A quantum Hall bilayer at total filling 1 of a Landau level that is 75% n = 1 and 25% n = 0, with Yukawa repulsion

Spin-polarized electrons, half in each of two infinite planes, are confined to a Landau level that is 75% n = 1 and 25% n = 0, at total filling ν = 1, with no tunnelling. Lengths are in magnetic lengths ℓ, and energies in e²/ℓ. The pair potential is v(r) = exp(−0.2r)/r, with transform v̂(k) = 2π/√(k² + 0.04). The level's form factor is F = 1 − (3/8)x, with x = k². Between the layers it is v_o = v(√(r² + d²)), for separations d = 0.3, 0.8 and 2. We bound ε, the least interaction energy per particle less the uniform mean field, in this projected model.

Bounds are rounded outwards: lower ones and their terms down, and upper ones (the trial states' energies) up. Gaps and percentages come from the printed numbers.

A particle has on average aₘ ≥ 0 partners of relative angular momentum m in its own layer, and bₘ ≥ 0 in the other. The guiding centres Rⱼ have three nonnegative structure factors s = ⟨|Σⱼσⱼ exp(ik·Rⱼ)|²⟩/N, averaged over angles. In s₊, σ = 1 and the mean density's peak is removed; in s₋, σ = ±1 by layer; and in sₓ, σ flips the layer. With [f] = ∫s f exp(−x/2) dx, x = k² and Laguerre's Lₘ(x),

aₘ = 1 − 2(−1)ᵐ + ([Lₘ]₊ + [Lₘ]₋)/2, bₘ = 1 + ([Lₘ]₊ − [Lₘ]₋)/2, [Lₘ]ₓ = (−1)ᵐ(2 − bₘ).

The last relation holds because swapping a pair's labels is, by the statistics, swapping its positions. Likewise aₘ = 0 for even m. With U_± = F²(v̂ ± v̂_o)/(8π), ε = ε₀ + ([U₊]₊ + [U₋]₋)/2, where ε₀ = −½∫(U₊ + U₋) exp(−x/2) dx = −0.33829, rounded down. Since s ≥ 0, any W ≤ U has [W] ≤ [U], and any Y ≥ 0 has [Y] ≥ 0. A certificate is a W whose moment the constraints bound from below. Interval arithmetic proves each inequality for all x > 0.

d = 0.3.
W₊ = 0.0103L₀ − 0.00305L₁ + 0.02625L₂ + 0.00075L₃ − 0.00175L₄ + 0.00005L₅ = 0.03255 − 0.04495x + 0.0185x²/2 + 0.00575x³/6 − 0.0015x⁴/24 − 0.00005x⁵/120 ≤ U₊
W₋ = 0.0142L₀ + 0.00305L₁ + 0.01115L₂ − 0.00075L₃ − 0.00085L₄ + 0.00005L₅ = 0.02685 − 0.01995x + 0.0043x²/2 + 0.00365x³/6 − 0.0006x⁴/24 − 0.00005x⁵/120 ≤ U₋
Y = 0.0039L₀ − 0.0061L₁ + 0.0003L₂ + 0.0015L₃ + 0.0009L₄ − 0.0001L₅ = 0.0004 − 0.0021x + 0.0092x²/2 − 0.0041x³/6 + 0.0004x⁴/24 + 0.0001x⁵/120 ≥ 0

x | 0.2 | 0.5 | 1 | 2 | 3.4 | 8.6 | 11.3 | 15
U₊ | 0.8136 | 0.4047 | 0.1663 | 0.0181 | 0.0160 | 0.5954 | 1.061 | 1.810
W₊ | 0.0239 | 0.0125 | −0.0023 | −0.0137 | 0.0158 | 0.5782 | 0.9927 | 1.193
U₋ | 0.0597 | 0.0444 | 0.0252 | 0.0038 | 0.0044 | 0.2467 | 0.4948 | 0.9481
W₋ | 0.0230 | 0.0175 | 0.0096 | 3×10⁻⁶ | 0.0043 | 0.2449 | 0.4693 | 0.6824
Y | 0.0002 | 0.0004 | 0.0022 | 0.0094 | 0.0222 | 0.0183 | 0.0033 | 0.1742

So [W₊]₊ + [W₋]₋ − [Y]ₓ = 0.0988 − 0.0651ν + 0.0154b₂ + 0.0001a₅ + 0.0001b₅, and ε ≥ −0.33829 + 0.01685 = −0.32144.

d = 0.8.
W₊ = 0.01165L₀ − 0.0013L₁ + 0.0207L₂ + 0.0003L₃ − 0.00175L₄ + 0.00005L₅ = 0.02965 − 0.03425x + 0.0116x²/2 + 0.0062x³/6 − 0.0015x⁴/24 − 0.00005x⁵/120 ≤ U₊
W₋ = 0.01325L₀ + 0.0013L₁ + 0.0173L₂ − 0.0003L₃ − 0.00135L₄ + 0.00005L₅ = 0.03025 − 0.02985x + 0.0088x²/2 + 0.0052x³/6 − 0.0011x⁴/24 − 0.00005x⁵/120 ≤ U₋
Y = 0.0016L₀ − 0.0026L₁ + 0.0002L₂ + 0.0006L₃ + 0.0004L₄ = 0.0002 − 0.0012x + 0.0044x²/2 − 0.0022x³/6 + 0.0004x⁴/24 ≥ 0

x | 0.3 | 0.5 | 1 | 2 | 3.3 | 3.7 | 8.4 | 8.8
U₊ | 0.5495 | 0.3494 | 0.1381 | 0.0144 | 0.0095 | 0.0235 | 0.4367 | 0.4860
W₊ | 0.0199 | 0.0141 | 0.0022 | −0.0084 | 0.0093 | 0.0227 | 0.4351 | 0.4848
U₋ | 0.1259 | 0.0998 | 0.0534 | 0.0075 | 0.0059 | 0.0153 | 0.3589 | 0.4036
W₋ | 0.0217 | 0.0165 | 0.0056 | −0.0057 | 0.0052 | 0.0151 | 0.3580 | 0.4021
Y | 0.00003 | 0.0001 | 0.0009 | 0.0039 | 0.0090 | 0.0104 | 0.0110 | 0.0101

So [W₊]₊ + [W₋]₋ − [Y]ₓ = 0.111 − 0.0593ν + 0.0036b₂ + 0.0001a₅, and ε ≥ −0.3383 + 0.0258 = −0.3125.

d = 2.
W₊ = 0.0126L₀ − 0.0002L₁ + 0.01885L₂ + 0.00005L₃ − 0.00175L₄ + 0.0001L₅ = 0.02965 − 0.03115x + 0.0095x²/2 + 0.00595x³/6 − 0.00125x⁴/24 − 0.0001x⁵/120 ≤ U₊
W₋ = 0.0129L₀ + 0.0002L₁ + 0.01885L₂ − 0.00005L₃ − 0.00165L₄ + 0.0001L₅ = 0.03035 − 0.03165x + 0.0098x²/2 + 0.00565x³/6 − 0.00115x⁴/24 − 0.0001x⁵/120 ≤ U₋
Y = 0.0003L₀ − 0.0004L₁ + 0.0002L₂ + 0.0001L₃ + 0.0001L₄ − 0.0001L₅ = 0.0002 − 0.0002x + 0.0001x²/2 + 0.0005x³/6 − 0.0004x⁴/24 + 0.0001x⁵/120 ≥ 0

x | 0.5 | 0.9 | 2 | 3.4 | 3.5 | 8.5 | 10.4 | 15
U₊ | 0.2762 | 0.1295 | 0.0116 | 0.0104 | 0.0133 | 0.4105 | 0.6517 | 1.380
W₊ | 0.0154 | 0.0062 | −0.0066 | 0.0103 | 0.0131 | 0.4082 | 0.6243 | 0.7085
U₋ | 0.1729 | 0.0969 | 0.0103 | 0.0099 | 0.0127 | 0.4082 | 0.6497 | 1.378
W₋ | 0.0159 | 0.0065 | −0.0066 | 0.0096 | 0.0123 | 0.4065 | 0.6285 | 0.7776
Y | 0.0001 | 0.0001 | 0.0004 | 0.0015 | 0.0016 | 0.0033 | 0.0037 | 0.0788

So [W₊]₊ + [W₋]₋ − [Y]ₓ = 0.1172 − 0.0593ν + 0.0002b₂ + 0.0002a₅ + 0.0001b₅, and ε ≥ −0.3383 + 0.0289 = −0.3094.

Upper bounds come from Hartree–Fock states. In a coherent one every electron is in the layers' even superposition, and in a staggered one each layer has its own shifted copy of the pattern.

State | d = 0.3 | d = 0.8 | d = 2
coherent uniform occupation | −0.3011 | −0.264 | −0.220
staggered stripes | −0.2672 (period 10) | −0.259 (period 4.6) | −0.259 (period 4.3)
staggered triangular Wigner crystal | −0.2652 | −0.264 | −0.264
staggered square Wigner crystal | −0.2652 | −0.265 | −0.265
staggered square crystal of 2-particle bubbles | −0.2652 | −0.261 | −0.258

Optimized lower bounds follow, first from the pair constraints up to a given m, and last with one group of them left out.

Constraints | d = 0.3 | d = 0.8 | d = 2 | Time
s ≥ 0 alone | −0.3383 | −0.339 | −0.339 | –
m ≤ 1 | −0.3383 | −0.339 | −0.339 | 0.05 s
m ≤ 3 | −0.3249 | −0.317 | −0.314 | 0.1 s
m ≤ 5 | −0.3208 | −0.312 | −0.309 | 0.1 s
m ≤ 7 | −0.3202 | −0.312 | −0.308 | 0.2 s
m ≤ 11 | −0.3200 | −0.312 | −0.308 | 0.3 s
m ≤ 15 | −0.3199 | −0.312 | −0.308 | 0.4 s
m ≤ 19 | −0.3198 | −0.312 | −0.308 | 0.5 s
m ≤ 19 without the statistics' zeros | −0.3213 | −0.314 | −0.311 | –
m ≤ 18 without aₘ ≥ 0 | −0.3198 | −0.312 | −0.308 | –
m ≤ 19 without bₘ ≥ 0 | −0.3220 | −0.312 | −0.308 | –
m ≤ 19 without sₓ ≥ 0 | −0.3224 | −0.313 | −0.308 | –

With gaps relative to the best trial energy:
At d = 0.3, −0.3198 ≤ ε ≤ −0.3011 (6.2%).
At d = 0.8, −0.312 ≤ ε ≤ −0.265 (18%), so the coherent uniform state (Halperin's 111) isn't the ground state.
At d = 2, −0.308 ≤ ε ≤ −0.265 (16%), so the coherent uniform state (Halperin's 111) isn't the ground state.

The first amplitudes at the relaxations' optima are uncertified, and 0 means under 0.0005.

m | 0 | 1 | 2 | 3 | 4 | 5 | 6 | 7
pseudopotential Vₘ in a layer | 0.487 | 0.317 | 0.264 | 0.165 | 0.125 | 0.0999 | 0.0831 | 0.0708
d = 0.3, Vₘ across | 0.415 | 0.288 | 0.229 | 0.161 | 0.123 | 0.0991 | 0.0826 | 0.0704
d = 0.3, aₘ | 0 | 0.27 | 0 | 4.10 | 0 | 2.38 | 0 | 0.49
d = 0.3, bₘ | 0.44 | 2.67 | 0 | 0.59 | 0.71 | 1.45 | 0.59 | 0.89
d = 0.8, Vₘ across | 0.323 | 0.240 | 0.189 | 0.145 | 0.115 | 0.0947 | 0.0797 | 0.0683
d = 0.8, aₘ | 0 | 0.25 | 0 | 4.16 | 0 | 2.48 | 0 | 0
d = 0.8, bₘ | 0.54 | 2.52 | 0 | 0.38 | 0.85 | 1.54 | 1.04 | 1.08
d = 2, Vₘ across | 0.186 | 0.152 | 0.126 | 0.105 | 0.0892 | 0.0766 | 0.0665 | 0.0584
d = 2, aₘ | 0 | 0.29 | 0 | 3.94 | 0 | 2.85 | 0 | 0
d = 2, bₘ | 0.46 | 2.61 | 0.03 | 0.68 | 0.75 | 1.00 | 0.75 | 1.36